Raising a lower bound for paired electrons, a few operators at a time: two N–H σ bonds and two lone pairs of CoH(NH₂)⁻

CoH(NH₂)⁻, linear at the metal. Bond lengths in Å: N–H4, N–H5 1.02. We keep 8 electrons in 9 localized RHF/def2-SVP orbitals, and freeze the other 30. Filled in the mean field: 1 = σ(N–H4), 2 = σ(N–H5), 3 = sp(N), 4 = p(N). Empty: 5 = σ*(N–H4), 6 = σ*(N–H5), 7 = outer π(Co–N), 8 = outer σ(Co–N), 9 = outer σ(H4–N–H5). Outer orbitals lie beyond the valence shells.

We keep only the states in which every orbital is empty or holds a pair (seniority zero), so that each orbital is a pseudospin. Let b_p remove the pair from orbital p, and n_p = b_p†b_p. Operators on different orbitals commute, b_p b_p = 0 and b_p b_p† = 1 − n_p. Then H = Σ ε_p n_p + Σ_(p<q) [V_pq n_p n_q + K_pq (b_p†b_q + b_q†b_p)], where ε is the energy of a pair, V the repulsion of two pairs and K the exchange integral. It is defined by these rounded values, in millihartree, and any others are zero.
ε1 = −7405, ε2 = −7405, ε3 = −7246, ε4 = −6962, ε5 = −5574, ε6 = −5574, ε7 = −4966, ε8 = −4010, ε9 = −4399
V12 = 1787, V13 = 1819, V14 = 2002, V15 = 2354, V16 = 1777, V17 = 1912, V18 = 1605, V19 = 1846, V23 = 1819, V24 = 2002, V25 = 1777, V26 = 2354, V27 = 1912, V28 = 1605, V29 = 1846, V34 = 2087, V35 = 1841, V36 = 1841, V37 = 2046, V38 = 1950, V39 = 1823, V45 = 1982, V46 = 1982, V47 = 1962, V48 = 1800, V49 = 1837, V56 = 1778, V57 = 1898, V58 = 1627, V59 = 1819, V67 = 1898, V68 = 1627, V69 = 1819, V78 = 1720, V79 = 1733, V89 = 1567
K12 = 21, K13 = 23, K14 = 43, K15 = 168, K16 = 22, K17 = 17, K18 = 12, K19 = 67, K23 = 23, K24 = 43, K25 = 22, K26 = 168, K27 = 17, K28 = 12, K29 = 67, K34 = 70, K35 = 32, K36 = 32, K37 = 26, K38 = 102, K39 = 34, K45 = 24, K46 = 24, K47 = 138, K48 = 22, K49 = 11, K56 = 23, K57 = 25, K58 = 16, K59 = 32, K67 = 25, K68 = 16, K69 = 32, K78 = 41, K79 = 12, K89 = 20

E₀ is the lowest energy of this H for 4 pairs. Leaving out states can only raise the energy, so a lower bound for this H is not one for the whole active space. ⟨H⟩ is linear in the moments, the expectation values of normal-ordered products. As H is real, we can take the state to be real, so that a product and its adjoint have the same moment. Minimizing ⟨H⟩ over all values of the moments that meet a chosen set of necessary conditions is a semidefinite program, and gives a lower bound (the moment or sum-of-squares hierarchy, or bootstrap).

The conditions that we impose are:
- Products of occupations have the moments of some probability distribution over determinants with 4 pairs. Any other moment has the box bounds ±0.5.
- The square O†O has ⟨O†O⟩ ≥ 0 for every real combination O of the operators in a chosen basis, so that their moment matrix ⟨A†B⟩ is positive semidefinite. The basis can hold products of b, b† and n on up to two orbitals. The matrix has a block for each change in the number of pairs: b (with nb), b† (with nb†), b†b (with 1, n and nn), bb and b†b†. A moment enters the program when it first appears in H or in a condition, so a larger basis can bring new unknowns. So we test a candidate on the known part of its matrix, leaving out the operators whose products with it are new moments.

This H is small enough to diagonalize, so we do that first. To make a trial state, we take the main kets of the exact lowest state, and optimize and round their amplitudes. This trial state, which we don't normalize, gives an upper bound. Its kets list the orbitals that hold a pair.
ψ = 100|1 2 3 4⟩ − 9|2 3 4 5⟩ − 9|1 3 4 6⟩ − 8|1 2 3 7⟩ − 4|1 2 4 8⟩ − 2|1 3 4 9⟩ − 2|2 3 4 9⟩ − |1 2 3 5⟩ − |1 2 4 5⟩ − |1 2 3 6⟩ − |1 2 4 6⟩ + |3 4 5 6⟩ − |1 2 4 7⟩ + |2 3 5 7⟩ + |1 3 6 7⟩ − |1 2 4 9⟩
Its energy is U ≈ −17551.550, and its correlation energy, counted from its first ket, is 50. The orbitals hold 1.98, 1.98, 2.00, 1.99, 0.02, 0.02, 0.01, 0.00 and 0.00 electrons. By the gap we mean U minus the lower bound, and by a gain or loss a rise or fall of the lower bound. We also use E₀ to judge our progress and decide when to stop.

We start with these operators in the basis:
Block b: b1, b2, b3, b4, b5, b6, b7, b8, b9
The bound is then −17723.0.

At each step we look for single operators or small groups that would rule out the current minimizer, and shortlist them, mainly by cheap estimates that use ψ. We try each candidate by solving again, and keep the one that raises the bound most per operator. Those that we show or work through are picked afterwards: the winner, and a sample that favours large gains and violations. Choices are made before rounding, and ties or very near ties are broken arbitrarily. Gains, losses and computed bounds follow from the rounded gaps, so a very small gain or loss shows as zero. Moments, matrix entries, weights and other diagnostics are each rounded from unrounded values, so they can disagree in the last digits, or show as zero when small. Numbers are computed in floating point unless they are called proved. Proved bounds are rounded outwards, and the windows between them come from the printed numbers, as do percentages. By the minimizer we mean the optimal moments, taken near their analytic centre if they aren't unique.

The dual solution is a certificate: it writes ⟨H⟩ as the bound plus nonnegative terms, such as weighted squares. A term's slack is its value in ψ, so the slacks add up to the gap and show where the bound, or ψ, falls short. In a tight certificate, an operator's square can therefore have a large weight only if the operator nearly annihilates ψ. A certificate's split into squares isn't unique, so squares that we quote in different places can come from different splits. In tables, O combines the new operators, and perhaps some already in the basis, so that its square has a negative average at the minimizer.

Step 1. The gap is 171.4. We try 31 candidates, and show 6.
Terms with most slack, taking at most one from each block: the square of b4 + 0.77 b3 + 0.71 b5 + 0.71 b6 + … with weight 40 has 90; 76(0.5 + ⟨b3†b4⟩) has 38.
The off-diagonal moments that lower the minimizer's energy most, relative to ψ, are ⟨b3†b4⟩ = −0.5 (0.00 in ψ; coefficient 140 in ⟨H⟩, counting every term with this moment), ⟨b1†b4⟩ = −0.5 (0.00 in ψ; coefficient 86 in ⟨H⟩), ⟨b2†b4⟩ = −0.5 (0.00 in ψ; coefficient 86 in ⟨H⟩) and ⟨b1†b3⟩ = −0.20 (0.00 in ψ; coefficient 46 in ⟨H⟩).
add | O | ⟨O†O⟩ | in ψ | gain
n3, b3†b4, n3n4 | b3†b4 + 0.7 n3 − 0.5 n3n4 | −0.64 | 0.046 | 43.8
n1b4 | b4 − 0.9 n1b4 + 0.4 b1 | −0.23 | 0.18 | 19.0
n3b4 | b4 − 0.9 n3b4 + 0.4 b3 | −0.23 | 0.17 | 42.5
n4b3 | b3 − 0.9 n4b3 + 0.5 b4 | −0.22 | 0.27 | 25.9
b3†, b4† | b3† + b4† | −1.0 | 0.01 | 43.7
n3b4†, n4b3† | n3b4† + n4b3† | −1.0 | 0.01 | 43.8
We keep n3b4. To see why n3b4 and b4 go together, note that n3b4|1 2 3 4⟩ = b4|1 2 3 4⟩. So this ket of ψ is annihilated by n3b4 − b4. Its square averages to 0.002 in ψ, against 1.0 for n3b4 alone. The new certificate has n3b4 in the square of b4 − 0.95 n3b4 + 0.09 b3 + 0.04 b1 + …, with weight 567.

Step 2. The gap is 128.9. We try 32 candidates, and show 7.
(a) The minimizer has ⟨n3b1†b4⟩ = −0.5 (0.00 in ψ; coefficient 0 in ⟨H⟩), ⟨n1⟩ = 1, ⟨n1n4⟩ = 0.97, ⟨n3n4⟩ = 0.97 and ⟨n1n3n4⟩ = 0.97. For O = n3b4 − 0.9 n1b4 + 0.4 b1,
⟨O†O⟩ = ⟨n3n4⟩ + 0.81⟨n1n4⟩ + 0.16⟨n1⟩ − 1.8⟨n1n3n4⟩ + 0.8⟨n3b1†b4⟩ = 0.97 + 0.79 + 0.16 − 1.75 − 0.40 = −0.23, against 0.18 in ψ.
Adding n1b4 would bring in 7 new moments. It gains 24.6.
(b) The minimizer has ⟨b1†b3⟩ = −0.5 (0.00 in ψ; coefficient 46 in ⟨H⟩), ⟨n3⟩ = 1.00 and ⟨n1n3⟩ = 1.00. For O = n1b3† + n3b1†,
⟨O†O⟩ = [⟨n1⟩ − ⟨n1n3⟩] + [⟨n3⟩ − ⟨n1n3⟩] + 2⟨b1†b3⟩ = 0.00 + 0.00 − 1.00 = −1.00, against 0.01 in ψ.
Adding n1b3† and n3b1† gains 4.4.
Gains from other candidates: b1†b3 and b4†b3 → 27.8; n2b4 → 24.6; n3b2 → 3.3; n3b1† and n1b4† → 27.8; n4b1† and n3b4† → 27.8.
We keep n1b4. Note that n1b4|1 2 3 4⟩ = b4|1 2 3 4⟩. So this ket of ψ is annihilated by n1b4 − b4. Its square averages to 0.008 in ψ, against 1.0 for n1b4 alone. The new certificate has n1b4 in the square of n1b4 − 0.55 b4 − 0.46 n3b4 − 0.05 b1 + …, with weight 564.

Step 3. The gap is 104.3. We try 31 candidates, and show 9.
Terms with most slack: the square of b4 + 0.57 b6 + 0.54 b5 − 0.53 n3b4 + … with weight 150 has 56; 46(0.5 + ⟨n3b2†b4⟩) has 23.
(a) The minimizer has ⟨n3b2†b4⟩ = −0.5 (0.00 in ψ; coefficient 0 in ⟨H⟩), ⟨n3⟩ = 0.99, ⟨n4⟩ = 0.98, ⟨n2n4⟩ = 0.98 and ⟨n3n4⟩ = 0.97. For O = n4b2† + n3b4†,
⟨O†O⟩ = [⟨n4⟩ − ⟨n2n4⟩] + [⟨n3⟩ − ⟨n3n4⟩] + 2⟨n3b2†b4⟩ = 0.00 + 0.02 − 1.00 = −0.98, against 0.02 in ψ.
Adding n4b2† and n3b4† gains 32.7.
(b) The minimizer has ⟨n2⟩ = 1 and ⟨n2n3⟩ = 0.99. For O = n3b2† + n2b4†,
⟨O†O⟩ = [⟨n3⟩ − ⟨n2n3⟩] + [⟨n2⟩ − ⟨n2n4⟩] + 2⟨n3b2†b4⟩ = 0.00 + 0.02 − 1.00 = −0.98, against 0.02 in ψ.
Adding n3b2† and n2b4† gains 32.7.
(c) The minimizer has ⟨n1b2†b4⟩ = −0.5 (0.00 in ψ; coefficient 0 in ⟨H⟩), ⟨n1n4⟩ = 0.98 and ⟨n1n2n4⟩ = 0.98. For O = n1b4 − 0.9 n2b4 + 0.4 b2,
⟨O†O⟩ = ⟨n1n4⟩ + 0.81⟨n2n4⟩ + 0.16⟨n2⟩ − 1.8⟨n1n2n4⟩ + 0.8⟨n1b2†b4⟩ = 0.98 + 0.79 + 0.16 − 1.76 − 0.40 = −0.23, against 0.18 in ψ.
Adding n2b4 would bring in 7 new moments. It gains 29.9.
Gains from other candidates: b2†b3 and b4†b3 → 32.7; n1b3 → 9.9; n2b1 → 7.4; n3b2 → 7.4; n4b2 → 21.2; b1†, b2† and b3† → 37.7.
We keep n2b4. Note that n2b4|1 2 3 4⟩ = n1b4|1 2 3 4⟩. So this ket of ψ is annihilated by n2b4 − n1b4. Its square averages to 0.017 in ψ, against 1.0 for n2b4 alone. The new certificate has n2b4 in the square of n2b4 − 0.73 n1b4 − 0.33 n3b4 − 0.06 b2 + …, with weight 576.

Step 4. The gap is 74.4. We try 31 candidates, and show 8.
Terms with most slack: the square of b4 + 0.6 b5 + 0.6 b6 − 0.44 n3b4 + … with weight 148 has 51.
Off the diagonal, the energy is lowered most by ⟨b1†b3⟩ = −0.5 (0.00 in ψ; coefficient 46 in ⟨H⟩), ⟨b2†b3⟩ = −0.5 (0.00 in ψ; coefficient 46 in ⟨H⟩) and ⟨b1†b2⟩ = −0.48 (0.00 in ψ; coefficient 42 in ⟨H⟩).
The minimizer has ⟨b2†b3⟩ = −0.5 (0.00 in ψ; coefficient 46 in ⟨H⟩), ⟨n2⟩ = 1.00, ⟨n3⟩ = 0.99 and ⟨n2n3⟩ = 0.99. For O = b3 − 0.9 n2b3 + 0.4 b2,
⟨O†O⟩ = ⟨n3⟩ + 0.81⟨n2n3⟩ + 0.16⟨n2⟩ − 1.8⟨n2n3⟩ + 0.8⟨b2†b3⟩ = 0.99 + 0.80 + 0.16 − 1.78 − 0.40 = −0.23, against 0.18 in ψ.
Adding n2b3 would bring in 7 new moments. It gains 13.7.
Other candidates:
add | O | ⟨O†O⟩ | in ψ | gain
n2, b2†b3 | b2†b3 + 0.4 n2 | −0.24 | 0.17 | 11.7
n2, b2†b3, n2n3 | b2†b3 + 0.8 n2 − 0.5 n2n3 | −0.70 | 0.10 | 14.0
n1b2 | b2 − 0.9 n1b2 + 0.4 b1 | −0.21 | 0.18 | 11.0
n1b3 | b3 − 0.9 n1b3 + 0.4 b1 | −0.23 | 0.18 | 13.7
n3b2 | b2 − 0.9 n3b2 + 0.5 b3 | −0.23 | 0.26 | 13.6
b1†, b2†, b3† | b1† + b2† + b3† | −2.9 | 0.02 | 43.2
n2b3†, n3b2† | n2b3† + n3b2† | −1.0 | 0.01 | 14.0
We keep b1†, b2† and b3†. The new certificate has b1† in the square of b3† + 0.82 b1† + 0.82 b2†, with weight 20, and its cross terms with b1† supply 33 of the coefficient 46 of ⟨b1†b3⟩ in ⟨H⟩.

Step 5. The gap is 31.2. We try 32 candidates, and show 9.
Terms with most slack: the square of b4 + 0.43 b5 + 0.43 b6 − 0.38 n3b4 + … with weight 1070 has 12.
(a) The minimizer has ⟨b3†b4⟩ = −0.10 (0.00 in ψ; coefficient 140 in ⟨H⟩), ⟨n3⟩ = 0.99 and ⟨n3n4⟩ = 0.96. For O = b3† + 0.9 n3b4†,
⟨O†O⟩ = [1 − ⟨n3⟩] + 0.81[⟨n3⟩ − ⟨n3n4⟩] + 1.8⟨b3†b4⟩ = 0.010 + 0.024 − 0.180 = −0.146, against 0.009 in ψ.
Adding n3b4† gains 8.7.
(b) The minimizer has ⟨n4⟩ = 0.97. For O = b3† + 0.9 b4†,
⟨O†O⟩ = [1 − ⟨n3⟩] + 0.81[1 − ⟨n4⟩] + 1.8⟨b3†b4⟩ = 0.010 + 0.024 − 0.180 = −0.146, against 0.009 in ψ.
Adding b4† gains 12.3.
Gains from other candidates: b3†b1 and b4†b1 → 3.2; n2b6 → 1.3; n4b3 → 7.4; b4†, n1b4† and n2b4† → 12.3; b6† → 1.6; n2b4† → 6.2; b3b4 and b3b7 → 0.9.
We keep b4†.

Step 6. The gap is 18.89. We try 31 candidates, and show 10.
Slack in each block or other part of the certificate, leaving out any that rounds to zero: determinants 0.4, b 7.4, b† 11.1.
Terms with most slack: the square of b5 + b6 + 0.71 b9 + 0.46 b8 + … with weight 522 has 5.9; the square of b1† + b2† + 0.34 b3† + 0.17 b4† with weight 280 has 5.7.
(a) The minimizer has ⟨b1†b5⟩ = −0.13 (−0.09 in ψ; coefficient 336 in ⟨H⟩), ⟨n1⟩ = 1.000 (0.992 in ψ) and ⟨n5⟩ = 0.02. For O = b1† + 0.1 b5†,
⟨O†O⟩ = [1 − ⟨n1⟩] + 0.01[1 − ⟨n5⟩] + 0.2⟨b1†b5⟩ = 0.0000 + 0.0098 − 0.0260 = −0.0162, against 0.0005 in ψ.
Adding b5† gains 7.29.
(b) The minimizer has ⟨n1n5⟩ = 0.02. For O = b1† + 0.1 n1b5†,
⟨O†O⟩ = [1 − ⟨n1⟩] + 0.01[⟨n1⟩ − ⟨n1n5⟩] + 0.2⟨b1†b5⟩ = 0.0000 + 0.0098 − 0.0260 = −0.0162, against 0.0005 in ψ.
Adding n1b5† would bring in the new moments ⟨n1b2†b5⟩ and ⟨n1b3†b5⟩. It gains 6.87.
(c) The minimizer has ⟨n1n5⟩ = 0.018 (0.000 in ψ), ⟨b1†b5⟩ = −0.131 (−0.09 in ψ; coefficient 336 in ⟨H⟩) and ⟨n5⟩ = 0.018. For O = b5 − 0.6 n1b5 + 0.1 b1,
⟨O†O⟩ = ⟨n5⟩ + 0.36⟨n1n5⟩ + 0.01⟨n1⟩ − 1.2⟨n1n5⟩ + 0.2⟨b1†b5⟩ = 0.0180 + 0.0065 + 0.0100 − 0.0216 − 0.0262 = −0.0133, against 0.0002 in ψ.
Adding n1b5 would bring in 8 new moments. It gains 5.72.
Gains from other candidates: n1 and b1†b5 → 5.72; b5† and n5b1† → 7.29; b6† → 7.29; b8† → 1.06; n2b6† → 6.87; n2b6† and n6b2† → 6.87; n4b3† → 0.03.
We keep b5†. Note that b1†|2 3 4 5⟩ = b5†|1 2 3 4⟩. These kets have amplitudes −9 and 100 in ψ, so they cancel in b1† + 0.09 b5†. Its square averages to 0.00042 in ψ, against 0.0085 for b1† alone. The new certificate has b5† in the square of b1† + 0.19 b3† + 0.13 b2† + 0.1 b5† + …, with weight 547, and its cross terms with b5† supply 104 of the coefficient 336 of ⟨b1†b5⟩ in ⟨H⟩.

Step 7. The gap is 11.60. We try 30 candidates, and show 8.
Terms with most slack: the square of b2† + 0.19 b3† + 0.09 b1† + 0.09 b4† + … with weight 560 has 5.3; the square of b6 + 0.63 b9 + 0.42 b8 + 0.32 b7 + … with weight 880 has 4.1.
(a) The minimizer has ⟨n2n6⟩ = 0.018 (0.000 in ψ), ⟨b2†b6⟩ = −0.13 (−0.09 in ψ; coefficient 336 in ⟨H⟩), ⟨n2⟩ = 1.00 and ⟨n6⟩ = 0.018. For O = b2†b6 + 0.1 n2,
⟨O†O⟩ = [⟨n6⟩ − ⟨n2n6⟩] + 0.01⟨n2⟩ + 0.2⟨b2†b6⟩ = 0.0000 + 0.0100 − 0.0260 = −0.0160, against 0.0001 in ψ.
Adding n2 and b2†b6 gains 6.07.
(b) The minimizer has ⟨n2⟩ = 1.000 (0.992 in ψ). For O = b2† + 0.1 b6†,
⟨O†O⟩ = [1 − ⟨n2⟩] + 0.01[1 − ⟨n6⟩] + 0.2⟨b2†b6⟩ = 0.0000 + 0.0098 − 0.0260 = −0.0162, against 0.0005 in ψ.
Adding b6† gains 7.34.
(c) The minimizer has ⟨n2⟩ = 1.000 (0.992 in ψ). For A = b1†, B = b2†, C = b5† and D = b9†,
⟨A†A⟩ = 1 − ⟨n1⟩ = 0.0081
⟨A†B⟩ = ⟨b1†b2⟩ = 0.0009, ⟨B†B⟩ = 1 − ⟨n2⟩ = 0.0002
⟨A†C⟩ = ⟨b1†b5⟩ = −0.089, ⟨B†C⟩ = ⟨b2†b5⟩ = −0.008, ⟨C†C⟩ = 1 − ⟨n5⟩ = 0.99
⟨A†D⟩ = ⟨b1†b9⟩ = −0.032, ⟨B†D⟩ = ⟨b2†b9⟩ = −0.032, ⟨C†D⟩ = ⟨b5†b9⟩ = 0.00, ⟨D†D⟩ = 1 − ⟨n9⟩ = 1.00
So O = A + B + 0.1C + 0.06D has ⟨O†O⟩ = −0.0035, against 0.0087 in ψ.
Adding b9† gains 1.07.
Gains from other candidates: the constant and b2†b6 → 6.03; n2b6 → 6.07; b6† and n6b2† → 7.34; n2b4† → 0.00; n2b6† → 6.83.
We keep b6†. Note that b2†|1 3 4 6⟩ = b6†|1 2 3 4⟩. These kets have amplitudes −9 and 100 in ψ, so they cancel in b2† + 0.09 b6†. Its square averages to 0.00042 in ψ, against 0.0085 for b2† alone. The new certificate has b6† in the square of b2† + 0.2 b3† + 0.14 b1† + 0.1 b6† + …, with weight 546, and its cross terms with b6† supply 104 of the coefficient 336 of ⟨b2†b6⟩ in ⟨H⟩.

Step 8. The gap is 4.26. We try 30 candidates, and show 10.
(a) The minimizer has ⟨n1n6⟩ = 0.00851 (0.00819 in ψ) and ⟨b1†b6⟩ = −0.009 (0.000 in ψ; coefficient 44 in ⟨H⟩). For A = n6b1† and B = b6†,
⟨A†A⟩ = ⟨n6⟩ − ⟨n1n6⟩ = 0
⟨A†B⟩ = ⟨b1†b6⟩ = −0.0091, ⟨B†B⟩ = 1 − ⟨n6⟩ = 0.99
So O = A + 0.01B has ⟨O†O⟩ = −0.000083, against 0.00020 in ψ.
Adding n6b1† would bring in 4 new moments. It gains 0.00.
(b) The minimizer has ⟨n3n7⟩ = 0.00550 (0.0064 in ψ), ⟨n3n4⟩ = 0.989 and ⟨n3b4†b7⟩ = −0.0764. For O = b3b7 + 0.08 b3b4,
⟨O†O⟩ = ⟨n3n7⟩ + 0.0064⟨n3n4⟩ + 0.16⟨n3b4†b7⟩ = 0.00550 + 0.00633 − 0.01222 = −0.00039, against 0.000021 in ψ.
Adding b3b4 and b3b7 gains 0.02.
(c) The minimizer has ⟨b1†b9⟩ = −0.032 (−0.019 in ψ; coefficient 134 in ⟨H⟩). For A = b1†, B = b5† and C = b9†,
⟨A†A⟩ = 1 − ⟨n1⟩ = 0.00815
⟨A†B⟩ = ⟨b1†b5⟩ = −0.0892, ⟨B†B⟩ = 1 − ⟨n5⟩ = 0.991
⟨A†C⟩ = ⟨b1†b9⟩ = −0.032, ⟨B†C⟩ = ⟨b5†b9⟩ = 0.00, ⟨C†C⟩ = 1 − ⟨n9⟩ = 1.00
So O = A + 0.1B + 0.03C has ⟨O†O⟩ = −0.00080, against 0.00026 in ψ.
Adding b9† gains 1.11.
Gains from other candidates: n3 and b3†b8 → 0.33; n3b5 → 0.00; n3b6 → 0.00; n3b8 → 0.33; b7†, b8† and n3b4† → 1.43; b8† → 1.05; n3b7† → 0.02.
We keep b9†.

Step 9. The gap is 3.15. We try 30 candidates, and show 6.
Terms with most slack: the square of b8 + 0.48 b7 + 0.42 b9 + 0.41 b5 + … with weight 1025 has 1.1; the square of b3† + 0.21 b1† + 0.21 b2† + 0.16 b4† + … with weight 454 has 1.1.
Off the diagonal, the energy is lowered most by ⟨b3†b8⟩ = −0.050 (−0.039 in ψ; coefficient 204 in ⟨H⟩), ⟨b3†b5⟩ = −0.018 (−0.010 in ψ; coefficient 64 in ⟨H⟩) and ⟨b3†b6⟩ = −0.018 (−0.010 in ψ; coefficient 64 in ⟨H⟩).
add | O | ⟨O†O⟩ | in ψ | gain
1, b3†b8 | b3†b8 + 0.05 | −0.0015 | 0.00016 | 0.26
n3, b3†b8 | b3†b8 + 0.05 n3 | −0.0015 | 0.00016 | 0.26
b8† | b3† + 0.05 b8† | −0.0015 | 0.00055 | 1.06
n6b3† | n6b3† + 0.02 b6† | −0.00031 | 0.00010 | 0.00
n3b8† | b3† + 0.05 n3b8† | −0.0015 | 0.00055 | 0.45
b3b4, b3b7 | b3b7 + 0.08 b3b4 | −0.00065 | 0.000021 | 0.02
We keep b8†.

Step 10. The gap is 2.094. We try 26 candidates, and show 11.
Terms with most slack: the square of b7 + 0.97 b8 + 0.77 b9 + 0.7 b5 + … with weight 472 has 0.7; the square of b3† + 0.64 b1† + 0.64 b2† + 0.19 b4† + … with weight 348 has 0.43.
(a) The minimizer has ⟨n3n9⟩ = 0.0012 (0.0008 in ψ). For A = n9b3† and B = b9†,
⟨A†A⟩ = ⟨n9⟩ − ⟨n3n9⟩ = 0.00005
⟨A†B⟩ = ⟨b3†b9⟩ = −0.0125, ⟨B†B⟩ = 1 − ⟨n9⟩ = 1.00
So O = A + 0.01B has ⟨O†O⟩ = −0.00010, against 0.000002 in ψ.
Adding n9b3† would bring in 6 new moments. It gains 0.003.
(b) The minimizer has ⟨n3n7⟩ = 0.0038 (0.0064 in ψ), ⟨n3n4⟩ = 0.99 and ⟨n3b4†b7⟩ = −0.077. For O = b3b7 + 0.08 b3b4,
⟨O†O⟩ = ⟨n3n7⟩ + 0.0064⟨n3n4⟩ + 0.16⟨n3b4†b7⟩ = 0.0038 + 0.0063 − 0.0123 = −0.0022, against 0.00002 in ψ.
Adding b3b4 and b3b7 gains 0.090.
(c) The minimizer has ⟨b3†b4⟩ = 0.0001 (0.0010 in ψ; coefficient 140 in ⟨H⟩) and ⟨b4†b8⟩ = −0.008 (0.000 in ψ; coefficient 44 in ⟨H⟩). For A = b3†, B = b4†, C = b7† and D = b8†,
⟨A†A⟩ = 1 − ⟨n3⟩ = 0.00247
⟨A†B⟩ = ⟨b3†b4⟩ = 0.00010, ⟨B†B⟩ = 1 − ⟨n4⟩ = 0.00663
⟨A†C⟩ = ⟨b3†b7⟩ = −0.0132, ⟨B†C⟩ = ⟨b4†b7⟩ = −0.0767, ⟨C†C⟩ = 1 − ⟨n7⟩ = 0.994
⟨A†D⟩ = ⟨b3†b8⟩ = −0.0402, ⟨B†D⟩ = ⟨b4†b8⟩ = −0.0077, ⟨C†D⟩ = ⟨b7†b8⟩ = 0.001, ⟨D†D⟩ = 1 − ⟨n8⟩ = 1.00
So O = A + B + 0.1C + 0.05D has ⟨O†O⟩ = −0.0010, against 0.0012 in ψ.
Adding b7† gains 0.364.
Gains from other candidates: b7†b4 and n3n7 → 0.089; n1b5 → 0.029; n3b7 → 0.090; n4b7 → 0.013; n7b8 → 0.009; b7† and n3b4† → 0.428; n1b4† → 0.000; n3b4†, n4b7† and n7b4† → 0.097.
We keep b7†. The new certificate has b7† in the square of b3† + 0.7 b1† + 0.7 b2† + 0.03 b7† + …, with weight 324, and its cross terms with b7† supply 19 of the coefficient 52 of ⟨b3†b7⟩ in ⟨H⟩.

Step 11. The gap is 1.730. We try 28 candidates, and show 9.
Slack by part: determinants 0.35, b 0.99, b† 0.39.
(a) The minimizer has ⟨n3n7⟩ = 0.0034 (0.0064 in ψ), ⟨n3n4⟩ = 0.99 and ⟨n3b4†b7⟩ = −0.076. For O = n3b7 + 0.08 n3b4,
⟨O†O⟩ = ⟨n3n7⟩ + 0.0064⟨n3n4⟩ + 0.16⟨n3b4†b7⟩ = 0.0034 + 0.0063 − 0.0122 = −0.0025, against 0.00002 in ψ.
Adding n3b7 would bring in 8 new moments. It gains 0.109.
(b) The minimizer has ⟨n3⟩ = 0.9976, ⟨n4⟩ = 0.9937, ⟨n7⟩ = 0.01, ⟨n3n4⟩ = 0.9930 and ⟨b4†b7⟩ = −0.076. For O = n3b4† + 0.5 b4† + 0.1 b7†,
⟨O†O⟩ = [⟨n3⟩ − ⟨n3n4⟩] + 0.25[1 − ⟨n4⟩] + 0.01[1 − ⟨n7⟩] + [⟨n3⟩ − ⟨n3n4⟩] + 0.2⟨n3b4†b7⟩ + 0.1⟨b4†b7⟩ = 0.0046 + 0.0016 + 0.0099 + 0.0046 − 0.0152 − 0.0076 = −0.0021, against 0.00093 in ψ.
Adding n3b4† gains 0.064.
(c) The minimizer has ⟨n7⟩ = 0.0059 (0.0065 in ψ) and ⟨n4n7⟩ = 0.0007 (0.0001 in ψ). For A = n7b4† and B = b7†,
⟨A†A⟩ = ⟨n7⟩ − ⟨n4n7⟩ = 0.00513
⟨A†B⟩ = ⟨b4†b7⟩ = −0.0757, ⟨B†B⟩ = 1 − ⟨n7⟩ = 0.99
So O = A + 0.08B has ⟨O†O⟩ = −0.00065, against 0.000034 in ψ.
Adding n7b4† would bring in 7 new moments. It gains 0.018.
Gains from other candidates: b4†b3 and b7†b3 → 0.042; b7†b4 and n3n7 → 0.108; n1b5 → 0.029; n1b7 → 0.011; n2b7 → 0.011; b3b4 and b3b7 → 0.109.
We keep n3b7.

Step 12. The gap is 1.621. We try 48 candidates, and show 13.
(a) The minimizer has ⟨n1b4†b5⟩ = −0.015 (−0.010 in ψ; coefficient 0 in ⟨H⟩), ⟨n1n4⟩ = 0.99 and ⟨n1n5⟩ = 0. For O = n1b5 + 0.01 n1b4,
⟨O†O⟩ = ⟨n1n5⟩ + 0.0001⟨n1n4⟩ + 0.02⟨n1b4†b5⟩ = 0.000000 + 0.000099 − 0.000300 = −0.000201, against 0.00010 in ψ.
Adding n1b5 would bring in 9 new moments. It gains 0.032.
(b) The minimizer has ⟨n2b1†b4⟩ = −0.030 (0.001 in ψ; coefficient 0 in ⟨H⟩), ⟨n1⟩ = 0.991, ⟨n2⟩ = 0.991 and ⟨n2n4⟩ = 0.985. For O = b1† + n2b4†,
⟨O†O⟩ = [1 − ⟨n1⟩] + [⟨n2⟩ − ⟨n2n4⟩] + 2⟨n2b1†b4⟩ = 0.009 + 0.006 − 0.060 = −0.045, against 0.017 in ψ.
Adding n2b4† gains 0.005.
Gains from other candidates: n5 and b5†b9 → 0.002; n5, b5†b9 and n5n9 → 0.003; b6†b4 and n2n6 → 0.032; n2b6 → 0.032; n3b1 → 0.002; n3b6 → 0.000; n4b6 → 0.000; n5b9 → 0.002; n3b4† → 0.005; n3b7† → 0.007; b3†b4† and b3†b5† → 0.001.
We keep n1b5. The new certificate has n1b5 in the square of n1b5 − 0.05 b5 + …, with weight 292.

Step 13. The gap is 1.589. We try 31 candidates, and show 8.
Off the diagonal, the energy is lowered most by ⟨b3†b5⟩ = −0.018 (−0.010 in ψ; coefficient 64 in ⟨H⟩), ⟨b3†b6⟩ = −0.017 (−0.010 in ψ; coefficient 64 in ⟨H⟩), ⟨b2†b5⟩ = −0.009 (0.000 in ψ; coefficient 44 in ⟨H⟩) and ⟨b2†b9⟩ = −0.0226 (−0.0195 in ψ; coefficient 134 in ⟨H⟩).
add | O | ⟨O†O⟩ | in ψ | gain
n3b1 | b1 − b4 − n3b1 + n3b4 | −0.066 | 0.0039 | 0.006
n4b2 | b2 + n1b4 − n4b2 − 0.9 b4 | −0.064 | 0.023 | 0.004
n1b3† | b4† + n1b3† | −0.15 | 0.011 | 0.071
n1b4† | b3† + n1b4† | −0.15 | 0.010 | 0.019
n1b5† | b3† + 0.8 b5† − 0.8 n1b5† | −0.027 | 0.0022 | 0.146
n3b4† | n3b4† + 0.7 b1† + 0.7 b2† | −0.074 | 0.018 | 0.010
n3b6† | b4† + 0.7 b6† − 0.7 n3b6† + 0.1 b7† | −0.0030 | 0.0015 | 0.004
b1†b3†, b1†b5† | b1†b3† + b1†b5† | −0.035 | 0.0004 | 0.081
We keep n1b5†. The new certificate has n1b5† in the square of b1† + 0.2 n1b5† − 0.13 b3† − 0.12 b4† + …, with weight 1019.

Step 14. The gap is 1.443. We try 48 candidates, and show 7.
Terms with most slack: the square of b8 + 0.82 n1b5 + 0.66 b9 + 0.53 b6 + … with weight 706 has 0.41; the square of b1† + 0.85 b2† + 0.7 b3† + 0.31 b4† + … with weight 462 has 0.32.
add | O | ⟨O†O⟩ | in ψ | gain
n2b6 | n2b6 + 0.02 n2b4 | −0.00022 | 0.00020 | 0.039
n1b2†, n2b1†, n2b4† | n2b4† + 0.7 n1b2† + 0.7 n2b1† | −0.091 | 0.018 | 0.008
n1b4† | b2† + n1b4† | −0.060 | 0.017 | 0.002
n3b7† | b2† + 0.7 b7† − 0.7 n3b7† + 0.1 b6† | −0.0085 | 0.0014 | 0.017
b1†b3†, b3†b7† | b1†b3† + b3†b7† | −0.011 | 0.0019 | 0.003
b2†b3†, b3†b7† | b2†b3† + b3†b7† | −0.011 | 0.0019 | 0.004
b3†b4†, b3†b9† | b3†b4† + 0.7 b3†b9† | −0.0015 | 0.00091 | 0.009
We keep n2b6.

Step 15. The gap is 1.404. We try 31 candidates, and show 8.
add | O | ⟨O†O⟩ | in ψ | gain
n2, b2†b3, b2†b6 | b2†b6 + 0.8 b2†b3 + 0.1 n2 | −0.024 | 0.0057 | 0.061
n3b1 | b1 − b4 − n3b1 + n3b4 | −0.062 | 0.0039 | 0.006
n3b2 | b2 − b4 − n3b2 + n3b4 | −0.066 | 0.0039 | 0.006
n2b3† | b4† + n2b3† | −0.15 | 0.011 | 0.051
n2b4† | b3† + n2b4† | −0.15 | 0.010 | 0.017
n2b6† | b3† + 0.8 b6† − 0.8 n2b6† | −0.027 | 0.0022 | 0.125
n3b7† | b2† + 0.7 b7† − 0.7 n3b7† + 0.1 b6† | −0.0085 | 0.0014 | 0.016
b2†b3†, b2†b6† | b2†b3† + b2†b6† | −0.034 | 0.0004 | 0.062
We keep n2b6†.

With 17 operators added, the bound is −17552.829 and the gap is 1.279. We stop here, because little is left to gain in this way.

A cheaper search takes the candidate with the highest score per operator at each step, without trying the others. Let −v be the lowest eigenvalue that the candidate's block would have at the minimizer, and s the average in ψ of that eigenvector's square. From the same start, each score picks up to 13 operators, and stops sooner if it finds no candidate that fits. These are its picks, and the gap after each:
By the violation v: b1†, b3† and b4† → 87.0; b2† → 18.89; b5† → 11.60; b6† → 4.26; b8† → 3.21; b9† → 2.094; b7† → 1.730; n7b4† → 1.712; n4b3† → 1.686; n4b3 → 1.617; n5b9 → 1.613.
By the relative violation v/(v + s): n3b8 → 170.7; n1b5 → 165.8; n2b6 → 160.8; n3b4 → 119.6; n4b3 → 117.7; b1†b3† and b1†b5† → 115.8; b1†b4† → 113.1; b1†b2† → 107.0; b3†b8† → 105.9; b2†b3† → 103.9; b2†b6† → 101.6; b3†b4† → 101.5.
By their product v²/(v + s): b1†, b3† and b4† → 87.0; b2† → 18.89; b5† → 11.60; b6† → 4.26; b8† → 3.21; b9† → 2.094; b7† → 1.730; n7b4† → 1.712; n4b3† → 1.686; n4b3 → 1.617; n5b9 → 1.613.
The search above left 1.621 after 13 operators.

The sum-of-squares certificate for the conditions that we chose, rounded to rational numbers and verified in exact arithmetic, proves E₀ ≥ −17552.829. These are some of its main squares:
weight | operator | slack
2491 | n2b6 − 0.44 b6 − 0.04 b2 + … | 0.09
2491 | n1b5 − 0.44 b5 − 0.04 b1 + … | 0.09
1325 | b2† + 0.18 n2b6† − 0.09 b6† + 0.03 b4† + … | 0.19
1324 | b1† + 0.18 n1b5† − 0.09 b5† + 0.03 b4† + … | 0.19
1125 | b7 + 0.09 b4 − 0.07 n3b7 + … | 0.10
492 | b4† + 0.08 b7† + 0.06 b5† + 0.06 b6† + … | 0.07

With the trial state, we have proved −17552.829 ≤ E₀ ≤ −17551.549, a window of 1.280, or 2.6% of ψ's correlation energy. Our earlier diagonalization gave E₀ ≈ −17552.554, so the lower bound is off by 0.275 and the upper by 1.005.